Spin-3/2 Ising model on the ruby lattice, with J₁, J₂, J₃ and D

The infinite ruby lattice has sites (−1,−1), (2,−1), (1,1), (3,1), (−1,2), (1,3), repeated with periods (5,0) and (0,5), with metric R² = x² + xy + y². Each site has a doubled spin S = ±1 or ±3, and H = Σ J SᵢSⱼ + Σ D Sᵢ², counting each pair once, with couplings labelled by symmetry class.

class | R² | example | pairs per site
1 | 3 | (2,−1) to (1,1) | 1
2 | 4 | (1,1) to (3,1) | 1
3 | 7 | (4,−1) to (1,1) | 1

Bound the ground-state energy per site, E₀, for (J₁, J₂, J₃, D) = (−3, 1, 2, 1), (−20, 18, 6, 21), (8, 5, 5, 8) and (4, 3, 1, 4).

With spatial averages Q = ⟨S²⟩ and C = ⟨SᵢSⱼ⟩, the energy per site is E = J₁C₁ + J₂C₂ + J₃C₃ + DQ. An inequality that holds in every state of a small cluster can be averaged over all the cluster's symmetry images. That makes it a linear constraint on these moments in any configuration, periodic or not. Below, a, b, c, … are the values on a cluster's sites, in order, and brackets give the classes of their pairs. Each step adds a constraint that the last optimum violates, and minimizes E again. The steps were picked from a wider search, with the final certificate known.

For (−3, 1, 2, 1), E = Q − 3C₁ + C₂ + 2C₃. Term by term, E ≥ −53 at the moments (Q, C₁, C₂, C₃) = (1, 9, −9, −9).
On the pair a (2,−1), b (1,1) [in class 1], ⟨(b−a)²⟩ = 2Q − 2C₁, so L₁ = Q − C₁ ≥ 0. It was −8 at the last optimum; now linear programming gives E ≥ −45 at (9, 9, −9, −9).
On the equilateral triangle a (1,1), b (3,1), c (1,3) [all pairs in class 2], ⟨(a+b+c)²⟩ = 3Q + 6C₂ ≥ 1, as the sum is odd, so L₂ = −1 + 3Q + 6C₂ ≥ 0. It was −28; now E ≥ −121/3 at (9, 9, −13/3, −9).
On (2,−1), (1,1), (3,1) [ab in class 1; bc in 2; ac in 3], (3a−2b+2c)² ≥ 1 gives L₃ = −1 + 17Q − 12C₁ − 8C₂ + 12C₃ ≥ 0. It was −88/3; now E ≥ −319/9 at (9, 9, −13/3, −59/9).
On the sites of L₃, ⟨(3a−2b+c)²⟩ = 14Q − 12C₁ − 4C₂ + 6C₃, so L₄ = 7Q − 6C₁ − 2C₂ + 3C₃ ≥ 0. It was −2; now E ≥ −313/9 at (9, 25/3, −13/3, −65/9).
On the sites of L₂, ab + ac + bc ≥ −9 in all 4³ states, so L₅ = 3 + C₂ ≥ 0. It was −4/3; now E ≥ −95/3 at (9, 25/3, −3, −19/3).
On the rectangle a (2,−1), b (4,−1), c (1,1), d (3,1) [ac, bd in 1; ab, cd in 2; ad, bc in 3], ⟨(b+c−a−d)²⟩ = 4Q − 4C₁ − 4C₂ + 4C₃, so L₆ = Q − C₁ − C₂ + C₃ ≥ 0. It was −8/3; now E ≥ −27 at (9, 9, −3, −3).
The certificate is E + 27 = 3L₅ + 2L₆ + (9 − Q) + (9 − C₁), in which no term is negative. From above, a search of periodic cells suggests S = −3 where y ≡ 1, 2, 8, 9 mod 10; otherwise S = +3 (12-site cell). Per cell SᵢSⱼ sums to 108 over 12, −36 over 12 and −36 over 12 pairs, which matches the optimum, so E₀ = −27.
Relative to the ordering energy (a uniformly random configuration’s energy minus this one’s), 5 + 27 = 32, the gap went 81%, 56%, 42%, 26%, 24%, 15%, 0, and dropping one constraint reopens it to 13% (L₅) or 15% (L₆). For general couplings the multipliers are J₂ + J₃ on L₅, J₃ on L₆, J₃ − D on (9 − Q) and −J₁ − J₃ on (9 − C₁). Varying J₂ alone, the proof holds for J₂ ≥ −2. Below −2 the structure is beaten by S = −3 everywhere, with moments (9, 9, 9, 9).

For (−20, 18, 6, 21), E = 21Q − 20C₁ + 18C₂ + 6C₃. With L₁ to L₆, E ≥ −197/3 at (19/3, 19/3, −3, −3).
The certificate is E + 197/3 = 14L₁ + (1/3)L₂ + 22L₅ + 6L₆. Take S = −3 where x − y ≡ 0 mod 3; S = +3 for 1; otherwise S = −1 (18-site cell). Per cell SᵢSⱼ sums to 114 over 18, −54 over 18 and −54 over 18 pairs, which matches the optimum, so E₀ = −197/3.
Relative to the ordering energy, 105 + 197/3 = 512/3, dropping one constraint reopens the gap to 16% (L₁), 2.0% (L₂), 17% (L₅) or 5.5% (L₆). The simpler choice of S = −3 where y ≡ 1, 2, 8, 9 mod 10; otherwise S = +3 (12-site cell) has moments (9, 9, −3, −3), so the certificate's nonzero term is L₂ = 8, and it lies (1/3)·8 = 8/3 above the lower bound.

For (8, 5, 5, 8), E = 8Q + 8C₁ + 5C₂ + 5C₃. With L₁ to L₆, E ≥ −332/3 at (1, −9, −1/3, −9).
On the sites of L₁, ⟨(a+b)²⟩ = 2Q + 2C₁, so L₇ = Q + C₁ ≥ 0. It was −8; now E ≥ −60 at (19/3, −19/3, −3, −9).
On the sites of L₃, (a+b+c)² ≥ 1 gives L₈ = −1 + 3Q + 2C₁ + 2C₂ + 2C₃ ≥ 0. It was −56/3; now E ≥ −20 at (9, −9, −3, −1).
On the sites of L₃, (2a+2b+c)² ≥ 1 gives L₉ = −1 + 9Q + 8C₁ + 4C₂ + 4C₃ ≥ 0. It was −8; now E ≥ −14 at (9, −7, −3, −3).
On the sites of L₆, ⟨(a+b+c+d)²⟩ = 4Q + 4C₁ + 4C₂ + 4C₃, so L₁₀ = Q + C₁ + C₂ + C₃ ≥ 0. It was −4; now E ≥ 0 at (1, −1, −1/3, 1/3).
The certificate is E = 3L₇ + 5L₁₀. Take S = −3 where x ≡ 1, 3 mod 5; otherwise S = +3 (6-site cell). Per cell SᵢSⱼ sums to −54 over 6, 54 over 6 and −54 over 6 pairs, and the moments are (9, −9, 9, −9), so E₀ = 0.
Relative to the ordering energy, 40, the gap went 277%, 150%, 50%, 35%, 0, and dropping one constraint reopens it to 12% (L₇) or 35% (L₁₀).

For (4, 3, 1, 4), E = 4Q + 4C₁ + 3C₂ + C₃. With L₁ to L₁₀, E ≥ −6 at (19/3, −19/3, −3, 3).
The certificate is E + 6 = 2L₅ + 3L₇ + L₁₀. Take S = −3 where y ≡ 1, 4, 7, 8 mod 10; otherwise S = +3 (12-site cell). Per cell SᵢSⱼ sums to −108 over 12, −36 over 12 and 36 over 12 pairs, and the moments are (9, −9, −3, 3), so E₀ = −6.
Relative to the ordering energy, 20 + 6 = 26, dropping one constraint reopens the gap to 10% (L₅), 29% (L₇) or 7.7% (L₁₀). The simpler choice of S = −1 where x ≡ 2, 4 mod 5; otherwise S = +1 (6-site cell) has moments (1, −1, 1, −1), so the certificate's nonzero term is L₅ = 4, and it lies 2·4 = 8 above the lower bound.

The searches whose results were kept took 0.1 s.